Closed-form bounds for a C₂₄H₁₈ hydrocarbon with four hexagons in the Hubbard model

The molecule is C₂₄H₁₈, with the SMILES C=Cc1cc2ccccc2c2cccc(C=Cc3ccccc3)c12. Its 24 carbons, numbered in that order, have one π orbital each, and the 27 bonds are 1–2–…–23, 3–24, 5–10, 11–24, 15–24 and 18–23. The Hamiltonian is H = −t Σ hᵢⱼ + U Σ nᵢ↑nᵢ↓, where hᵢⱼ = Σσ (c†ᵢσ cⱼσ + h.c.) hops along a bond. Here t = 1 and U = 3, so energies are in units of t.

We bracket E₀, the lowest energy of this finite lattice model with 24 π electrons, from the bond graph and its spectrum. Working figures are rounded, while bounds come from interval arithmetic.

Bounds are rounded outwards (lower ones down, upper ones up), and working figures to the nearest. Gaps and percentages come from the printed bounds.

The graph is bipartite, with the 12 atoms 1, 3, 5, 7, 9, 11, 13, 15, 17, 19, 21 and 23 on one sublattice and 12 on the other, so by Lieb's theorem the ground state has spin 0. Its adjacency matrix A has no zero eigenvalues, and the eigenvalues are ±x, where y = x² solves y¹² − 27y¹¹ + 314y¹⁰ − … + 100 = 0. So x = 2.5047, 2.1656, 2.0185, 1.7494, 1.5502, 1.2945, 1.1979, 1.0994, 1, 0.7972, 0.6194 and 0.4001. Dropping the repulsion gives E₀ ≥ −2Σx ≥ −32.794.

At half filling the repulsion equals 1.5Σ(nᵢ − 1)². Give each atom all of its repulsion and half of each hop. Its d neighbours act as one orbital with hopping √d/2, so that star's lowest energy is 0.75 − √(0.5625 + d). With one of degree 1, 16 of degree 2 and seven of degree 3, E₀ ≥ −0.5000 − 16×0.8508 − 7×1.1375 = −22.0753.

Langer and Mattis's bound splits H − 18 by spin, into two copies of Tσ + 0.75Σsᵢ(nᵢσ − ½), where Tσ is one spin's hopping and sᵢ = 2nᵢ,−σ − 1 = ±1 is conserved. With s the diagonal matrix of those signs, each is at least −½tr√(A² + 0.5625 − 0.75(As + sA)). Changing sign on one sublattice reverses only the last term, so by concavity it can be dropped:
E₀ ≥ 18 − tr√(A² + 0.5625) ≈ 18 − 2(2.6146 + 2.2918 + 2.1533 + 1.9034 + 1.7221 + 1.4961 + 1.4133 + 1.3309 + 1.2500 + 1.0945 + 0.9727 + 0.8500) = −20.1854, and the certified bound is E₀ ≥ −20.186.

Counting closed walks avoids the eigenvalues. From tr A² = 54, Jensen's inequality gives E₀ ≥ 18 − 24√(9/4 + 0.5625) ≥ −22.250. The graph has 27 bonds, 37 two-bond paths, 52 three-bond paths, seven three-armed stars and four 6-cycles, so tr A⁴ = 2×27 + 4×37 = 202 and tr A⁶ = 2×27 + 12×37 + 6×52 + 12×7 + 12×4 = 942. The Gauss rule with these moments of y = x² has nodes at the roots of 483y² − 2925y + 2516, 1.0381 and 5.0178, with weights 16.6916 and 7.3084. It can only overestimate √(y + 0.5625), whose fourth derivative is negative, so E₀ ≥ −20.382, which recovers 91% of the 2.064 that Jensen lost.

For upper bounds, let the two spins fill the negative levels of −A with opposite staggered potentials ±Δ. At Δ = 0.9, with ω = √(x² + Δ²), each eigenvalue ±x contributes −x²/ω to the hopping energy and Δ/ω to the total staggered moment.

x | eigenvalues | ω | x²/ω | Δ/ω
2.5047 | 2 | 2.6615 | 2.3571 | 0.3382
2.1656 | 2 | 2.3452 | 1.9998 | 0.3838
2.0185 | 2 | 2.2101 | 1.8435 | 0.4072
1.7494 | 2 | 1.9673 | 1.5556 | 0.4575
1.5502 | 2 | 1.7925 | 1.3407 | 0.5021
1.2945 | 2 | 1.5766 | 1.0629 | 0.5708
1.1979 | 2 | 1.4983 | 0.9577 | 0.6007
1.0994 | 2 | 1.4208 | 0.8507 | 0.6334
1.0000 | 2 | 1.3454 | 0.7433 | 0.6689
0.7972 | 2 | 1.2023 | 0.5286 | 0.7486
0.6194 | 2 | 1.0925 | 0.3512 | 0.8238
0.4001 | 2 | 0.9849 | 0.1625 | 0.9138

The hopping energy is −27.5072, and the moment per atom is m = 0.58740. Each atom's double occupancy is (1 − mᵢ²)/4, and uneven moments only lower the total, so this spin-density wave's repulsion is at most 18(1 − m²) ≈ 11.7893, and E₀ ≤ −15.717. A self-consistent unrestricted determinant reaches −15.778, with |n↑ − n↓| = 0.77 (1), 0.64 (17), 0.63 (4, 16), 0.62 (2), 0.60 (14), 0.59 (6, 12, 19, 23), 0.58 (9), 0.57 (7, 8, 13, 21), 0.56 (20, 22), 0.50 (3), 0.49 (15, 24), 0.48 (10), 0.47 (11, 18) and 0.46 (5) on the atoms in brackets.

The free determinant Φ can also be mixed with Σ(nᵢ↑ − ½)(nᵢ↓ − ½)Φ. Φ's bond orders pᵢⱼ = (sign A)ᵢⱼ run from 0.422 on 2–3 to 0.901 on 1–2. Before rounding, they have Σp⁴ = 4.554 over all pairs and Σp³ = 6.663 over bonds. By Wick's theorem the new state has norm² v = (24 + 2×4.554)/16 = 2.069, and lies (32.794 + 2×6.663)/(4v) = 5.573 above Φ. This two-state mixture has about −14.794 + 2.7865 − √(2.7865² + 9v), and gives E₀ ≤ −17.144.

A product of singlets puts the six-electron ground state on the hexagons {5, 6, 7, 8, 9, 10}, {11, 12, 13, 14, 15, 24} and {18, 19, 20, 21, 22, 23} (at most −4.4333 each) and the two-electron one on 1–2, 3–4 and 16–17 (1.5 − √6.25 = −1.0000 each). The other six bonds average to zero, so E₀ ≤ −16.299.

With the two-state mixture, −20.186 ≤ E₀ ≤ −17.144, a gap of 18% of that state's binding energy from separate atoms. Redoing the closed-form constructions at other U, with Δ retuned (to 0, the free determinant, for U ≤ 2), gives:

U | E₀ ≥ | ≤ spin-density wave | ≤ two-state mixture | ≤ product of singlets | gap to the best of these
0.5 | −29.972 | −29.793 | −29.885 | −27.122 | 0.29%
1 | −27.489 | −26.793 | −27.143 | −24.487 | 1.3%
2 | −23.387 | −20.793 | −22.012 | −19.936 | 6.2%
4 | −17.648 | −12.435 | −12.400 | −13.491 | 31%
8 | −11.402 | −6.599 | 6.152 | −7.560 | 51%
16 | −6.404 | −3.355 | 42.809 | −3.919 | 63%